Ising model on the Lieb lattice, with J₁, J₂, W₁, W₂ and h

The infinite Lieb lattice consists of the integer points (x, y) with no odd coordinate (type A) or one (type B), with metric R² = x² + y². Each site has a spin σ = ±1, and H = Σ J σᵢσⱼ + Σ W σᵢσⱼσₖ − Σ h σᵢ, counting each pair once, with couplings labelled by symmetry class. W₁ acts on every image of the right triangle (0,0), (1,0), (0,1) (4/3 per site). W₂ acts on every image of the straight row (0,0), (1,0), (2,0) (2/3 per site).

class | R² | example | pairs per site
1 | 1 | (0,0) to (1,0), A–B | 4/3
2 | 2 | (1,0) to (0,1), B–B | 4/3

Bound the ground-state energy per site, E₀, for (J₁, J₂, W₁, W₂, h) = (5, 4, −1, 2, 1), (8, 4, −1, 1, 5) and (4, 2, −2, −1, 1).

With spatial averages M = ⟨σ⟩, C = ⟨σᵢσⱼ⟩ and T = ⟨σᵢσⱼσₖ⟩, the energy per site is E = (4/3)J₁C₁ + (4/3)J₂C₂ + (4/3)W₁T₁ + (2/3)W₂T₂ − (1/3)hM_A − (2/3)hM_B. An inequality that holds in every state of a small cluster can be averaged over all the cluster's symmetry images. That makes it a linear constraint on these moments in any configuration, periodic or not. Below, a, b, c, … are the values on a cluster's sites, in order, and brackets give the classes of their pairs. Each step adds a constraint that the last optimum violates, and minimizes E again. The steps were picked from a wider search, with the final certificate known.

For (5, 4, −1, 2, 1), E = −(1/3)M_A − (2/3)M_B + (20/3)C₁ + (16/3)C₂ − (4/3)T₁ + (4/3)T₂. Term by term, E ≥ −47/3 at the moments (M_A, M_B, C₁, C₂, T₁, T₂) = (1, 1, −1, −1, 1, −1).
On the pair a (0,0), b (1,0) [types AB; in class 1], L₁ = ⟨(1−a)(1−b)⟩ = 1 − M_A − M_B + C₁ ≥ 0. It was −2 at the last optimum; now linear programming gives E ≥ −15 at (−1, 1, −1, −1, 1, −1).
On (1,0), (0,1) [types BB; in class 2], L₂ = ⟨(1−a)(1−b)⟩ = 1 − 2M_B + C₂ ≥ 0. It was −2; now E ≥ −44/3 at (0, 0, −1, −1, 1, −1).
On the right triangle a (0,0), b (1,0), c (0,1) [types ABB; ab, ac in class 1; bc in 2], ⟨(a+b+c)²⟩ = 3 + 4C₁ + 2C₂ ≥ 1, as the sum is odd, so L₃ = 1 + 2C₁ + C₂ ≥ 0. It was −2; now E ≥ −25/3 at (1, 0, 0, −1, 1, −1).
On (0,0), (1,0), (0,1) [types ABB; ab, ac in 1; bc in 2; abc in T₁], L₄ = ⟨(1−a)(1−b)(1−c)⟩ = 1 − M_A − 2M_B + 2C₁ + C₂ − T₁ ≥ 0. It was −2; now E ≥ −23/3 at (1, −1, 0, −1, 1, −1).
On the sites of L₂, L₅ = ⟨(1+a)(1+b)⟩ = 1 + 2M_B + C₂ ≥ 0. It was −2, but (−1, 0, 0, −1, 1, −1) still reaches −23/3.
On (0,0), (1,0), (2,0) [types ABA], add these lines, whose means follow the arrows:
  a + c → 2M_A
  ab + bc → 2C₁
  2abc → 2T₂
Over 2³ states the least sum is −2, so L₆ = 1 + M_A + C₁ + T₂ ≥ 0. It was −1; now E ≥ −20/3 at (0, 0, 0, −1, 0, −1).
The certificate is E + 20/3 = (3/2)L₃ + (4/3)L₄ + L₅ + L₆ + (3/2)(1 + C₂) + (1/3)(1 + T₂), in which no term is negative. From above, a search of periodic cells suggests σ = −1 only at (0,0), (1,0), (1,2), with periods (2,0), (0,4) (6-site cell). Per cell 4 of 8 and 8 of 8 pairs are antiparallel, which matches the optimum, so E₀ = −20/3.
Relative to the ordering energy (a uniformly random configuration’s energy minus this one’s), 20/3, the gap went 135%, 125%, 120%, 25%, 15%, 15%, 0, and dropping one constraint reopens it to 35% (L₃), 25% (L₄), 15% (L₅) or 15% (L₆). For general couplings the multipliers are (4J₁ + 12W₁ + h)/6 on L₃, −4W₁/3 on L₄, (−4W₁ − h)/3 on L₅, (−4W₁ − h)/3 on L₆, (8J₂ + 4W₁ + h − 4J₁)/6 on (1 + C₂) and (4W₁ + 2W₂ + h)/3 on (1 + T₂). Varying h alone, the proof holds for 0 ≤ h ≤ 4.

For (8, 4, −1, 1, 5), E = −(5/3)M_A − (10/3)M_B + (32/3)C₁ + (16/3)C₂ − (4/3)T₁ + (2/3)T₂. With L₁ to L₆, E ≥ −19/3 at (1, 0, 0, −1, −1, −1).
On a (0,0), b (1,0), c (2,0), d (0,1), e (2,1), f (0,2) [types ABABBA], add:
  −c → −M_A
  −d → −M_B
  −ab → −C₁
  cd − ef → 0, in a further class 4, with R² = 5
  abd + bce → 2T₁
  abc + adf → 2T₂
Over 2⁶ states the least sum is −3, so L₇ = 3 − M_A − M_B − C₁ + 2T₁ + 2T₂ ≥ 0. It was −2; now E ≥ −37/6 at (1/2, 0, −1/2, 0, −1/2, −1).
The certificate is E + 37/6 = (1/24)L₁ + (15/4)L₃ + (19/12)L₄ + (1/12)L₆ + (1/8)L₇ + (1/3)(1 + T₂). Take σ = −1 only at (0,0), (2,1), (1,2), (3,2), (2,3), with periods (4,0), (0,4) (12-site 2×2 cell). Per cell 12 of 16 and 8 of 16 pairs are antiparallel, which matches the optimum, so E₀ = −37/6.
Relative to the ordering energy, 37/6, the gap went 2.7%, 0, and dropping one constraint reopens it to 0.54% (L₁), 100% (L₃), 46% (L₄), 2.7% (L₆) or 2.7% (L₇). As C₁ = −1/2 + (5/8)L₁ + (1/4)L₃ − (1/4)L₄ + (1/4)L₆ − (1/8)L₇, any configuration within ε of E₀ has −1/2 − ε ≤ C₁ ≤ −1/2 + 15ε.

For (4, 2, −2, −1, 1), E = −(1/3)M_A − (2/3)M_B + (16/3)C₁ + (8/3)C₂ − (8/3)T₁ − (2/3)T₂. With L₁ to L₇, E ≥ −17/3 at (1, −1, −1, 1, 1, 1).
On the sites of L₆, add:
  −(a + c) → −2M_A
  ab + bc → 2C₁
  −2abc → −2T₂
Over 2³ states the least sum is −2, so L₈ = 1 − M_A + C₁ − T₂ ≥ 0. It was −2, but (−1/3, −1/3, −1/3, −1/3, 1, 1) still reaches −17/3.
On the sites of L₇, add:
  be → C₂
  cd − ef → 0, in class 4
  −2abd → −2T₁
  −(abc + adf) → −2T₂
Over 2⁶ states the least sum is −3, so L₉ = 3 + C₂ − 2T₁ − 2T₂ ≥ 0. It was −4/3, but (−1, 0, −1, 1, 1, 1) still reaches −17/3.
On the sites of L₁, L₁₀ = ⟨(1+a)(1+b)⟩ = 1 + M_A + M_B + C₁ ≥ 0. It was −1; now E ≥ −16/3 at (0, −1/2, −1/2, 0, 1, 1/2).
The certificate is E + 16/3 = (16/9)L₄ + (23/36)L₅ + (1/6)L₈ + (1/4)L₉ + (29/18)L₁₀ + (7/18)(1 − T₁). Take σ = +1 only where 2x + y ≡ 0 mod 4 (6-site cell). Per cell 6 of 8 and 4 of 8 pairs are antiparallel, which matches the optimum, so E₀ = −16/3.
Relative to the ordering energy, 16/3, the gap went 6.3%, 6.3%, 6.3%, 0, and dropping one constraint reopens it to 19% (L₄), 6.3% (L₈), 6.3% (L₉) or 6.3% (L₁₀). Dropping just L₅ costs nothing. The simpler choice of σ = +1 only where y ≡ 1 mod 2 (3-site cell) has moments (−1, 0, 0, −1, 1, 0), so the certificate's nonzero term is L₈ = 2, and it lies (1/6)·2 = 1/3 above the lower bound.

The searches whose results were kept took 0.6 s.